The lowest π level of NB¹¹⁺ at R = 1, by local energies

In atomic units and in the 3D continuum, one electron has h = −∇²/2 − 7/r₁ − 5/r₂, with the two centres fixed 1 apart. Bound its lowest energy E with angular momentum 1 about the axis.

Final and intermediate bounds are rounded outwards (lower ones down, upper ones up), with their coefficients and those of P rounded in the safe direction. Gaps come from the printed bounds.

1. The united atom. Giving the centres 7/12 and 5/12 of the kinetic energy makes h an average of two atoms of charge 12, whose lowest level here has n = 2: E ≥ −12²/8 = −18.

2. Separation. Put ξ = (r₁ + r₂), η = (r₂ − r₁), x = (1 − η)/2 and ψ = ρe^(iφ)·(ξ + c)^σ·e^(βη − pξ)P(x), with σ = 12/(2p) − 2. Then hψ/ψ + 2p²/1² = (GP/P − f)/(2r₁r₂), where y = 1/(ξ + c),
f = σ[2pc + σ + 3 − 2(p(c² − 1) + c(σ + 1))y + (σ − 1)(c² − 1)y²] and GP = x(1 − x)(4(p² − β²)P + 4βP′ − P″) + (1 − 2x)((4β − 2)P − 2P′).
By Barta's inequality, P > 0 and GP ≥ P·max f prove that h, at angular momentum 1, is at least −2p²/R², with R the distance between the centres. P comes from the power series, and a polynomial is nonnegative on [0, 1] if its coefficients' running sums are. Here ρ and φ are cylindrical coordinates.
At p = 2.7, σ = 12/5.4 − 2 ≈ 0.22222, and c = 0.8 gives f ≤ 1.68 + 0.07y² ≤ 1.71 for 0 < y ≤ 1/1.8.
With β = 0.6, P = 1 − 0.7x + 3.9x² has GP − 1.71P = 0.09 − 0.043x + 7.727x² + 105.672x³ − 108.108x⁴, with running sums 0.09, 0.047, 7.774, 113.446, 5.338.
So E ≥ −2·2.7²/1² = −14.58.
At p = 2.44, σ = 12/4.88 − 2 ≈ 0.45902, and c = 0.76 gives f ≤ 3.291 − 0.071y + 0.105y² ≤ 3.291 for 0 < y ≤ 1/1.76.
With β = 0.9, P = 1 − 0.9x + 2x² − 0.2x³ + 1.7x⁴ has GP − 3.291P = 0.109 + 0.0563x + 0.44664x² − 0.55604x³ + 26.74162x⁴ + 9.17136x⁵ − 34.97648x⁶, with running sums 0.109, 0.1653, 0.61194, 0.0559, 26.79752, 35.96888, 0.9924.
So E ≥ −2·2.44²/1² = −11.9072.
At p = 2.39, σ = 12/4.78 − 2 ≈ 0.51046, and c = 0.745 gives f ≤ 3.610 − 0.063y + 0.112y² ≤ 3.611 for 0 < y ≤ 1/1.745.
With β = 1, P = 1 − 0.81x + 1.61x² − 0.11x³ + 1.16x⁴ + 0.61x⁵ has GP − 3.611P = 0.009 + 0.01331x + 0.070686x² − 0.029662x³ + 0.211992x⁴ + 36.354758x⁵ − 25.00662x⁶ − 11.497524x⁷, with running sums 0.009, 0.02231, 0.092996, 0.063334, 0.275326, 36.630084, 11.623464, 0.12594.
So E ≥ −2·2.39²/1² = −11.4242.
At p = 2.366, σ = 12/4.732 − 2 ≈ 0.53593, and c = 0.739 gives f ≤ 3.7691 − 0.0655y + 0.1129y² ≤ 3.7691 for 0 < y ≤ 1/1.739.
With β = 1, P = 1 − 0.89x + 1.47x² − 0.32x³ + 0.84x⁴ + 0.25x⁵ + 0.45x⁶ has GP − 3.7691P = 0.0109 + 0.026323x + 0.05887564x² − 0.06918336x³ + 0.17259104x⁴ + 0.19224084x⁵ + 17.45272884x⁶ − 8.9216352x⁷ − 8.2763208x⁸, with running sums 0.0109, 0.037223, 0.09609864, 0.02691528, 0.19950632, 0.39174716, 17.844476, 8.9228408, 0.64652.
So E ≥ −2·2.366²/1² ≥ −11.1960.

3. A trial state. Take ρe^(iφ)·e^(−2.1ξ)Y with Y = 1 + 0.7η + 0.9η² + 0.4η³. The volume element is (ξ² − η²)dξ dη. So for charges Z₁ and Z₂ and a decay rate w in ξ, ⟨h⟩ = 2⟨w²(ξ² − 1) + (1 − η²)Y′²/Y² − R(Z₁ + Z₂)ξ − R(Z₁ − Z₂)η⟩/(R²⟨ξ² − η²⟩), with separate averages over ξ and η. The prefactor is harmonic, so it only changes the weights. The weight (ξ² − 1)e^(−4.2ξ) on ξ > 1 gives ⟨ξ⟩ = 277/182 and ⟨ξ²⟩ = 4681/1911. Also
Y² = 1 + 1.4η + 2.29η² + 2.06η³ + 1.37η⁴ + 0.72η⁵ + 0.16η⁶ and (1 − η²)Y′² = 0.49 + 2.52η + 4.43η² + 1.8η³ − 3.48η⁴ − 4.32η⁵ − 1.44η⁶.
The weight (1 − η²)Y² has mean 8311/7875 on |η| < 1, and gives ⟨η⟩ = 2577/8311, ⟨η²⟩ = 26933/91421 and ⟨(1 − η²)Y′²/Y²⟩ = 5298/8311. So
⟨h⟩ ≈ 2(2.1²·1.449503 + 0.6374684 − 12·1.521978 − 2·0.3100710)/(1²(2.449503 − 0.2946041)), and ⟨h⟩ ≤ −11.0020.

Result: −11.1960 ≤ E ≤ −11.002. Relative to the trial state's total binding, 11.002, the gaps are 63.6% (united atom), 32.5% (P of degree 2), 8.2% (P of degree 4), 3.8% (P of degree 5) and 1.8% (P of degree 6). Numerical separation gives −11.0072 (uncertified), 0.1888 above the lower bound and 0.0052 below the upper. At p = 2.366, the best functions of ξ and η would have max f ≈ 3.76305 and min GP/P ≈ 3.96270 (uncertified), where the proof has 3.7691 for both.
With the centres' own energy 35, the total lies between 23.804 and 23.998, at least 29.929 above the separated limit −49/8.

Second case. One electron has h = −∇²/2 − 7/r₁ − 5/r₂, with the two centres fixed 1.5 apart.

1. The united atom. As in the last case.

2. Separation. Put ξ = (r₁ + r₂)/1.5, η = (r₂ − r₁)/1.5, x = (1 − η)/2 and ψ = ρe^(iφ)·(ξ + c)^σ·e^(βη − pξ)P(x), with σ = 18/(2p) − 2. Then hψ/ψ + 2p²/1.5² = (GP/P − f)/(2r₁r₂), where y = 1/(ξ + c),
f = σ[2pc + σ + 3 − 2(p(c² − 1) + c(σ + 1))y + (σ − 1)(c² − 1)y²] and GP = x(1 − x)(4(p² − β²)P + 4βP′ − P″) + (1 − 2x)((4β − 3)P − 2P′).
At p = 3.8, σ = 18/7.6 − 2 ≈ 0.36842, and c = 0.8 gives f ≤ 3.49 + 0.21y + 0.09y² ≤ 3.64 for 0 < y ≤ 1/1.8.
With β = 1.5, P = 1 − 0.4x + 6.5x² + 6.2x³ + 21x⁴ has GP − 3.64P = 0.16 + 0.016x + 0.976x² + 18.676x³ + 915.132x⁴ + 91.648x⁵ − 1023.96x⁶, with running sums 0.16, 0.176, 1.152, 19.828, 934.96, 1026.608, 2.648.
So E ≥ −2·3.8²/1.5² = −2888/225 ≥ −12.836.
At p = 3.44, σ = 18/6.88 − 2 ≈ 0.61628, and c = 0.8 gives f ≤ 5.621 − 0.067y + 0.086y² ≤ 5.621 for 0 < y ≤ 1/1.8.
With β = 1.7, P = 1 − 0.92x + 3.32x² + 1.4x³ + 6.62x⁴ + 8.18x⁵ + 13x⁶ has GP − 5.621P = 0.019 − 0.00628x + 0.067432x² + 0.110056x³ + 0.082132x⁴ + 0.790588x⁵ + 924.247064x⁶ − 456.767392x⁷ − 465.0672x⁸, with running sums 0.019, 0.01272, 0.080152, 0.190208, 0.27234, 1.062928, 925.309992, 468.5426, 3.4754.
So E ≥ −2·3.44²/1.5² ≥ −10.519.

3. A trial state. Take ρe^(iφ)·e^(−2.9ξ)Y with Y = 1 + 1.4η + 2η² + 2η³ + η⁴. The weight (ξ² − 1)e^(−5.8ξ) on ξ > 1 gives ⟨ξ⟩ = 1351/986 and ⟨ξ²⟩ = 27807/14297. Also
Y² = 1 + 2.8η + 5.96η² + 9.6η³ + 11.6η⁴ + 10.8η⁵ + 8η⁶ + 4η⁷ + η⁸ and (1 − η²)Y′² = 1.96 + 11.2η + 30.84η² + 48η³ + 35.2η⁴ − 11.2η⁵ − 52η⁶ − 48η⁷ − 16η⁸.
The weight (1 − η²)Y² has mean about 2.39836 on |η| < 1, and gives ⟨η⟩ ≈ 0.56104, ⟨η²⟩ ≈ 0.42436 and ⟨(1 − η²)Y′²/Y²⟩ ≈ 2.2749. So
⟨h⟩ ≈ 2(2.9²·0.945 + 2.2749 − 18·1.3702 − 3·0.56104)/(1.5²(1.9450 − 0.42436)), and ⟨h⟩ ≤ −9.425.

Result: −10.519 ≤ E ≤ −9.425. Relative to the trial state's total binding, 9.425, the gaps are 91.0% (united atom), 36.2% (P of degree 4) and 11.6% (P of degree 6). Numerical separation gives −9.431 (uncertified). At p = 3.44, the best functions of ξ and η would have max f ≈ 5.6080 and min GP/P ≈ 7.3785 (uncertified), where the proof has 5.621 for both.
With the centres' own energy 35/1.5, the total lies between 12.814 and 13.909, at least 18.939 above the separated limit −49/8.